Anticommutation bounds for the Kitaev model on a 10-site fragment of the square lattice

With Pauli matrices X, Y, Z on 10 sites, H is the sum of
3XᵢXⱼ on i–j = 2–3, 4–8, 6–7, 9–10
2YᵢYⱼ on i–j = 1–2, 3–4, 5–9, 7–8
3ZᵢZⱼ on i–j = 2–6, 3–7, 4–5, 8–9
Bound its lowest eigenvalue E₀.

Bounds are rounded outwards (lower ones down, upper ones up). Percentages come from the printed bounds.

The 12 terms alone give E₀ ≥ −8×3 − 4×2 = −32. If strings P anticommute in pairs, (Σ cP)² = Σ c². Split H into such groups, and add up their minima:
  3X₂X₃ + 2Y₁Y₂ + 3Z₂Z₆ ≥ −√22
  3X₄X₈ + 2Y₃Y₄ + 3Z₄Z₅ ≥ −√22
  3X₆X₇ + 2Y₇Y₈ + 3Z₃Z₇ ≥ −√22
  3X₉X₁₀ + 2Y₅Y₉ + 3Z₈Z₉ ≥ −√22
So E₀ ≥ −4×√22 ≥ −18.762.

From above, take a stabilizer state with X₂X₃ = X₆X₇ = X₉X₁₀ = Z₄Z₅ = −1. The other 8 terms average 0, as each anticommutes with one of these (X₄X₈ with Z₄Z₅, Y₁Y₂ with X₂X₃, Y₃Y₄ with X₂X₃, Y₅Y₉ with X₉X₁₀, Y₇Y₈ with X₆X₇, Z₂Z₆ with X₂X₃, Z₃Z₇ with X₂X₃, Z₈Z₉ with X₉X₁₀). So E₀ ≤ −4×3 = −12.

Diagonalization certifies −18.55882 ≤ E₀ ≤ −18.55881. Relative to that upper bound, the groups are 1.1% off and the stabilizer state 35%. A moment bound minimizes ⟨H⟩ requiring only ⟨O†O⟩ ≥ 0, for O in the span of 1 and:
  the 30 single Paulis (12 moments after symmetry): no gain over −32
  the 12 terms, knowing only which anticommute (Lovász): E₀ ≥ −18.762, 1.1% off
  the terms, with their true products (58 moments): E₀ ≥ −18.762, 1.1% off
  + all strings on a site or bond (105 moments): E₀ ≥ −18.762, 1.1% off
  + products of touching terms (199 moments, 0.1 s): E₀ ≥ −18.55940, 0.0032% off
  + products of any two terms (429 moments, 0.2 s): E₀ ≥ −18.55882, <0.001% off

Uncertified means of each type of term:
term | Lovász | last relaxation | a ground state
XX | −0.640 | −0.635 | −0.635
YY | −0.426 | −0.407 | −0.407
ZZ | −0.640 | −0.640 | −0.640